Free energy of the spin-½ XY ferromagnet in a field on the martini lattice at T = 3

The infinite martini lattice has sites A, B, C and D in each cell (x,y). The bonds are A–B, A–C, A–D(0,−1), B–C, B–D(−1,0), C–D and their translates, where a bare letter means cell 0. Each site has Pauli matrices X, Y, Z, and H is the sum of −XᵢXⱼ − YᵢYⱼ over bonds and −2 Zᵢ over sites. Bound f = −T ln tr e^(−H/T) per site.

Bounds are rounded outwards (lower ones down, upper ones up). Gaps and their scale Δ come from the printed numbers, and Δ is rounded up.

Cover the lattice with copies of a tile of N sites. The product of their Gibbs states gives Nf ≤ −T ln tr e^(−H_tile/T) + ⟨cut bonds⟩ (Gibbs–Bogoliubov). For a lower bound, put bonds related by H's symmetries in one class, and divide each coupling in the tile by the share of its class that the tiles keep. H is then the mean of that tiling's symmetric images, and as f is concave in H, Nf is at least the scaled tile's free energy.

The tile 1 = A, 2 = B, 3 = C, 4 = D has these levels, with Sᶻ = ΣZᵢ/2.
Sᶻ = 0: on ↑↑↓↓, ↑↓↑↓, ↑↓↓↑, ↓↑↑↓, ↓↑↓↑, ↓↓↑↑, [0, −2, 0, −2, 0, 0; −2, 0, −2, −2, 0, 0; 0, −2, 0, 0, −2, −2; −2, −2, 0, 0, −2, 0; 0, 0, −2, −2, 0, −2; 0, 0, −2, 0, −2, 0] gives −2 − 2√3, −2√2, 0, −2 + 2√3, 2√2, 4
Sᶻ = ±1: on ↑↑↑↓, ↑↑↓↑, ↑↓↑↑, ↓↑↑↑, [0, −2, 0, 0; −2, 0, −2, −2; 0, −2, 0, −2; 0, −2, −2, 0] gives −4.340, −0.622, 2, 2.962
Sᶻ = ±2: 0
These are without the field, which adds −4 Sᶻ.
With them unrounded, the trace is e^(2.78) + e^(8/3) + e^(1.82) + e^(1.54) + e^(0.94) + … ≈ 51.303, and the cut bonds average zero, so f ≤ −2.9533. Scaling 3–4 by 3 makes the trace e^(3.63) + e^(2.97) + e^(8/3) + e^(1.87) + e^(4/3) + … ≈ 89.92, so f ≥ −3.3742.

These are the bounds from the most compact tiles found, with times that leave out that search.
N | bonds kept | f ≥ | f ≤ | time
4 | 4 of 6 | −3.3742 | −2.9533 | 0.02 s
8 | 9 of 12 | −3.2188 | −2.9803 | 0.05 s
12 | 15 of 18 | −3.1410 | −3.0073 | 2 s

Now order the sites by y, then x, then letter. Give each a shield, a few earlier sites, and let h be its bonds to earlier sites plus its field. By strong subadditivity, f is at least the mean over sites of ⟨h⟩ − T[S(site and shield) − S(shield)]. Each term alone is at least −T ln λmax(R), where R is e^(−h/T) traced over the site.
A has the earlier neighbour D(0,−1), and R has eigenvalues 2.656, 2.762. Its shield then grows by D(−1,0), D(1,−1), D(2,−1).
B has the earlier neighbours A, D(−1,0), and R has eigenvalues 2.461, 2.867, 3.083, 3.488. Its shield then grows by D(1,−1), D(2,−1).
C has the earlier neighbours B, A, and R has eigenvalues 2.461, 2.867, 3.083, 3.488. Its shield then grows by D(1,−1), D(−1,0).
D has the earlier neighbour C, and R has eigenvalues 2.656, 2.762. Its shield then grows by D(1,−1), D(−1,0), D(2,−1).
So −(3/4) ln(2.762 × 3.488 × 3.488 × 2.762) gives f ≥ −3.40. The Markov entropy decomposition instead minimizes that mean over density matrices that agree wherever their images under H's symmetries overlap, with shields grown to k sites. Its gap to the best tiling's f ≤ −3.0073 is given relative to Δ = 0.996, the most that the best lower bound lets f lie below −T ln 2.
k | unknown averages | f ≥ | gap/Δ | time
1 | 14 | −3.1244 | 12% | 0.2 s
2 | 26 | −3.0788 | 7.2% | 0.2 s
3 | 79 | −3.0768 | 7.0% | 0.3 s
4 | 394 | −3.0748 | 6.8% | 1 s

These are some uncertified averages in the density matrices that attain those bounds, with a dash where none of them holds the sites.
average | k = 1 | k = 2 | k = 4
⟨XX⟩ on A, B | 0.306 | 0.288 | 0.283
⟨XX⟩ on A, D(0,−1) | 0.286 | 0.245 | 0.238
⟨Z⟩ on A | 0.450 | 0.459 | 0.460
⟨Z⟩ on D | 0.454 | 0.472 | 0.473
⟨XX⟩ on A, D(−1,0) | 0.444 | 0.106 | 0.088
⟨XX⟩ on D(0,−1), D(−1,0) | – | 0.087 | 0.027
⟨XX⟩ on C, D(1,−1) | – | 0.207 | 0.011

For comparison, the high-temperature series −T ln 2 − (7/2)T⁻¹ − (1/2)T⁻² + (103/12)T⁻³ is no bound. It is set beside the bounds on f here.
T | k = 3 ≥ | tiles ≤ | series
12 | −8.609 | −8.587 | −8.608
6 | −4.722 | −4.682 | −4.716
3 | −3.077 | −3.007 | −2.984
3/2 | −2.533 | −2.420 | −1.052
3/4 | −2.409 | −2.239 | 14.270